At which order in the interaction does each density-matrix bound fail? Thioacrolein (H₂CCHCHS), (6e, 6o)

The model geometry is planar Cs, with these bond lengths in Å: C1–C2 1.35; C2–C3 1.45; C3–S 1.63; C1–H1 1.09; C1–H2 1.09; C2–H3 1.09; C3–H4 1.10. Angles: C3–C2–C1 122°, S–C3–C2 125°, H3–C2–C1 121°, H1–C1–C2 122°, H2–C1–C2 121°, H4–C3–C2 115°. Dihedrals: S–C3–C2–C1 180°, C3–C2–C1–H1 180°. H is the Coulomb Hamiltonian of 6 electrons in the 6 active orbitals of a ¹A′ CASSCF/cc-pVDZ solution, with 16 inner orbitals (15 a′, 1 a″) kept full. The orbitals listed are the canonical Hartree–Fock orbitals of this H. This finite model is defined by its integrals in double precision, and its lower bounds say nothing about the continuum.

Orbitals (Cs labels; main atomic weights):
1 (a′): σ(C1–H1); H1 1s 43%, C1 2p 41%
2 (a″): π(C–C, C–S); C2 2p 32%, C3 2p 31%, S 3p 19%
3 (a″): π(C1–C2, C3–S); S 3p 43%, C1 2p 28%
4 (a″): π*(C3–S); C3 2p 37%, S 3p 33%
5 (a″): π*(C–C); C2 2p 45%, C1 2p 29%
6 (a′): σ*(C1–H1); H1 1s 54%, C1 2p 25%

The determinant Φ with occupations |222000⟩ lies at −513.4268 hartree. E is H's lowest singlet eigenvalue, in millihartree (mEh) from there, and −E will be called the correlation energy. Now let F be Φ's Fock operator and H(λ) = F + λ(H − F), with integrals again in double precision. E(λ) is its lowest singlet eigenvalue minus ⟨Φ|H(λ)|Φ⟩. How do the lower bounds on E(λ)/λ² depend on λ?

Energy bounds are rounded outwards (lower ones down, upper ones up). The gaps and percentages that follow come from the printed numbers, and are rounded up where marked ≤.

⟨H⟩ is linear in the one- and two-electron density matrices (the moments), so its minimum under conditions that every state obeys is a lower bound, here certified in interval arithmetic. The minimizing moments are called the optimum. With annihilators a, occupations n = a†a and their total N, ⟨B†B⟩ ≥ 0 for any linear combination B of monomials aa (D), a†a† (Q) or a†a (G). For aaa (T1) or a†aa (T2), the three-electron terms cancel in ⟨B†B + BB†⟩ ≥ 0. The moments are spin-invariant, and obey the sum rules ⟨X(N − 6)⟩ = ⟨XS_z⟩ = 0 for X = 1 or a†a.

The orbital energies are −692, −467, −350, 65, 273, 679 mEh. As λ → 0, E/λ² tends to the MP2 energy. In it, moving electrons i,j → a,b gives −c(x² + y² − xy)/Δ, with the repulsion integrals x = (i,a|j,b) and y = (i,b|j,a), the rise Δ in orbital energies, and c = 1, 2 or 4 orderings of the indices. The largest terms are:
1,1 → 6,6: (1,6|1,6) = 166, so −166²/2742 = −10.0
2,3 → 4,5: (2,4|3,5) = −56 and (2,5|3,4) = −38, so −4×(56² + 38² − 56×38)/1155 = −8.5
3,3 → 4,4: (3,4|3,4) = 79, so −79²/830 = −7.5
2,2 → 4,4: (2,4|2,4) = 71, so −71²/1064 = −4.7
3,3 → 5,5: (3,5|3,5) = 62, so −62²/1246 = −3.1
2,2 → 5,5: (2,5|2,5) = 66, so −66²/1480 = −2.9
1,3 → 4,6: (1,4|3,6) = −7 and (1,6|3,4) = −29, so −4×(7² + 29² − 7×29)/1786 = −1.5
From unrounded integrals, all terms add up to −42.33 (uncertified).

Bounds on E/λ², from above by the numerically exact full-CI state Ψ, with each gap as a share of that correlation energy. Pauli caps each spin orbital at one electron, and – was not solved. At λ = 2, the lowest state is no longer one that resembles Φ.
λ | weight of Φ | upper | D+Pauli | DQ | DG | DQG | DQG+T1 | DQG+T1+T2
1/32 | 0.99997 | −42.8917 | −29047 (67622%) | −112.8 (163%) | −45.99 (7.2%) | −45.10 (5.1%) | −42.9488 (0.13%) | –
1/16 | 0.99987 | −43.4665 | −14830 (34018%) | −112.9 (160%) | −46.62 (7.3%) | −45.72 (5.2%) | −43.5196 (0.12%) | –
1/8 | 0.9994 | −44.6675 | −7730 (17206%) | −113.4 (154%) | −47.95 (7.3%) | −47.01 (5.2%) | −44.7147 (0.11%) | −44.6676 (≤ 0.00023%)
1/4 | 0.9974 | −47.2994 | −4204 (8788%) | −114.9 (143%) | −50.88 (7.6%) | −49.85 (5.4%) | −47.3461 (0.099%) | −47.3000 (0.0013%)
1/2 | 0.9864 | −53.7282 | −2479 (4514%) | −118.8 (121%) | −58.05 (8.0%) | −56.76 (5.6%) | −53.8376 (0.20%) | −53.7323 (0.0076%)
1 | 0.890 | −74.6149 | −1607 (2054%) | −282 (278%) | −81.29 (8.9%) | −78.93 (5.8%) | −75.041 (0.57%) | −74.6550 (0.054%)
2 | 0.013 | −180.7352 | −1017 (463%) | −772 (327%) | −187.81 (3.9%) | −184.02 (1.8%) | −181.055 (0.18%) | −180.7989 (0.035%)
−1/2 | 0.9945 | −35.1274 | −2611 (7333%) | −123.9 (253%) | −37.51 (6.8%) | −36.864 (4.9%) | −35.2806 (0.44%) | −35.1284 (0.0028%)
−1 | 0.984 | −30.1200 | −1642 (5352%) | −144.7 (380%) | −32.42 (7.6%) | −31.862 (5.8%) | −30.392 (0.90%) | −30.1262 (0.021%)
seconds at λ = 1 | – | – | 0.02 | 0.03 | 0.04 | 0.05 | 0.1 | 0.6

If a gap in E goes as λᵖ, then doubling λ multiplies the gap in E/λ² by 2ᵖ⁻².
conditions | λ | p
D+Pauli | 1/32 to 1/16 | 2 + log₂(14786.5335/29004.1083) = 1.0
DQ | 1/32 to 1/16 | 2 + log₂(69.4335/69.9083) = 2.0
DG | 1/32 to 1/16 | 2 + log₂(3.1535/3.0983) = 2.0
DQG | 1/32 to 1/16 | 2 + log₂(2.2535/2.2083) = 2.0
DQG+T1 | 1/32 to 1/16 | 2 + log₂(0.0531/0.0571) = 1.9
DQG+T1+T2 | 1/2 to 1 | 2 + log₂(0.0401/0.0041) = 5.3
To judge by these couplings: D+Pauli fails already at first order; DQ, DG, DQG and DQG+T1 get the second-order (MP2) term wrong; DQG+T1+T2 has an error that falls much faster than λ².

An eigenvalue is the least value of a condition's mean square over B with coefficients of norm 1. These are uncertified, like the moments below (– if above −10⁻⁵).
λ | 1/8 | 1/4 | 1/2 | 1 | 2 | −1/2 | −1
G at the DQ optimum | −0.0031 | −0.013 | −0.050 | −2.0 | −2.0 | −0.078 | −0.35
T1 at the DQG optimum | −0.00006 | −0.00026 | −0.0013 | −0.0077 | −0.065 | −0.00056 | −0.0017
T2 at the DQG optimum | −0.00009 | −0.00042 | −0.0021 | −0.012 | −0.10 | −0.00091 | −0.0025

At λ = 1/4, the DQ optimum violates G, for example on orbitals 2 [π(C–C, C–S)] and 3 [π(C1–C2, C3–S)]. Take B₁ = a†₃↑a₂↓ and B₂ = a†₂↑a₃↓.
rounded mean of | Ψ | DQ
B₁†B₁ = n₂↓(1−n₃↑) = n₂↓ − n₂↓n₃↑ | 0.0010 | −0.0003
B₂†B₂ = (1−n₂↑)n₃↓ = n₃↓ − n₂↑n₃↓ | 0.0005 | −0.0003
B₁†B₂ = a†₂↓a₃↑a†₂↑a₃↓ = −a†₂↑a†₂↓a₃↓a₃↑ | −0.0007 | −0.0017
The last column's −0.0003 for B₁ is already impossible, and the cross term makes it worse. For B = B₁ + B₂, ⟨B†B⟩ = −0.0003 − 0.0003 − 2×0.0017 = −0.0040, against 0.0001 in Ψ.

At λ = 1/4, the DQG optimum violates T1, for example on orbitals 2 [π(C–C, C–S)], 4 [π*(C3–S)] and 5 [π*(C–C)]. Take B₁ = a₅↑a₄↑a₂↓ and B₂ = a₅↓a₄↑a₂↑ (braces are anticommutators).
rounded mean of | Ψ | DQG
{B₁†, B₁} = n₂↓n₄↑n₅↑ + (1−n₂↓)(1−n₄↑)(1−n₅↑) = 1 − n₂↓ − n₄↑ − n₅↑ + n₂↓n₄↑ + n₂↓n₅↑ + n₄↑n₅↑ | 0.00005 | −0.00001
{B₂†, B₂} = n₂↑n₄↑n₅↓ + (1−n₂↑)(1−n₄↑)(1−n₅↓) | 0.00021 | −0.00002
{B₁†, B₂} = [n₄↑ + (1−n₄↑)]a†₂↓a†₅↑a₅↓a₂↑ = a†₂↓a†₅↑a₅↓a₂↑ | 0.00008 | 0.00015
The last column's −0.00002 for B₂ is already impossible, and the cross term makes it worse. For B = B₁ − B₂, ⟨B†B + BB†⟩ = −0.00001 − 0.00002 − 2×0.00015 = −0.00033, against 0.00010 in Ψ.

At λ = 2, the DQ optimum violates G, for example on orbitals 1 [σ(C1–H1)] and 2 [π(C–C, C–S)]. For B = a†₁↑a₂↓, B†B = (1−n₁↑)n₂↓ = n₂↓ − n₁↑n₂↓ has the mean 0.084 in Ψ, but −0.448 in that optimum.

At λ = 2, the DQG optimum violates T1, for example on orbitals 2 [π(C–C, C–S)], 4 [π*(C3–S)] and 5 [π*(C–C)]. Take B₁ = a₅↑a₄↓a₂↑ and B₂ = a₅↑a₄↓a₄↑.
rounded mean of | Ψ | DQG
{B₁†, B₁} = n₂↑n₄↓n₅↑ + (1−n₂↑)(1−n₄↓)(1−n₅↑) = 1 − n₂↑ − n₄↓ − n₅↑ + n₂↑n₄↓ + n₂↑n₅↑ + n₄↓n₅↑ | 0.134 | 0.138
{B₂†, B₂} = n₄↑n₄↓n₅↑ + (1−n₄↑)(1−n₄↓)(1−n₅↑) | 0.058 | 0.047
{B₁†, B₂} = [n₄↓n₅↑ − (1−n₄↓)(1−n₅↑)]a†₂↑a₄↑ = −(1 − n₄↓ − n₅↑)a†₂↑a₄↑ | −0.074 | −0.100
In the last column the cross term's size exceeds the Cauchy–Schwarz limit √(0.138×0.047) = 0.081. For B = B₁ + 2B₂, ⟨B†B + BB†⟩ = 0.138 + 4×0.047 − 4×0.100 = −0.074, against 0.070 in Ψ.

At λ = −1, the DG optimum violates Q, for example on orbitals 1 [σ(C1–H1)], 2 [π(C–C, C–S)] and 6 [σ*(C1–H1)]. Take B₁ = a†₆↑a†₆↓, B₂ = a†₂↑a†₂↓ and B₃ = a†₁↑a†₁↓.
rounded mean of | Ψ | DG
B₁†B₁ = (1−n₆↑)(1−n₆↓) = 1 − n₆↑ − n₆↓ + n₆↑n₆↓ | 0.9967 | 0.9966
B₂†B₂ = (1−n₂↑)(1−n₂↓) = 1 − n₂↑ − n₂↓ + n₂↑n₂↓ | 0.0035 | 0.0045
B₃†B₃ = (1−n₁↑)(1−n₁↓) = 1 − n₁↑ − n₁↓ + n₁↑n₁↓ | 0.0022 | 0.0026
B₁†B₂ = a₆↓a₆↑a†₂↑a†₂↓ = a†₂↑a†₂↓a₆↓a₆↑ | 0.0020 | 0.0020
B₁†B₃ = a₆↓a₆↑a†₁↑a†₁↓ = a†₁↑a†₁↓a₆↓a₆↑ | 0.0455 | 0.0477
B₂†B₃ = a₂↓a₂↑a†₁↑a†₁↓ = a†₁↑a†₁↓a₂↓a₂↑ | 0.0006 | 0.0026
For B = B₁ + 7B₂ − 15B₃, the last column gives ⟨B†B⟩ = 0.9966 + 49×0.0045 + 225×0.0026 + 14×0.0020 − 30×0.0477 − 210×0.0026 = −0.1469, against 0.2002 in Ψ.

The DQ gap is 31 times the DG gap with repulsion (λ = 1), and 50 times it with attraction (λ = −1).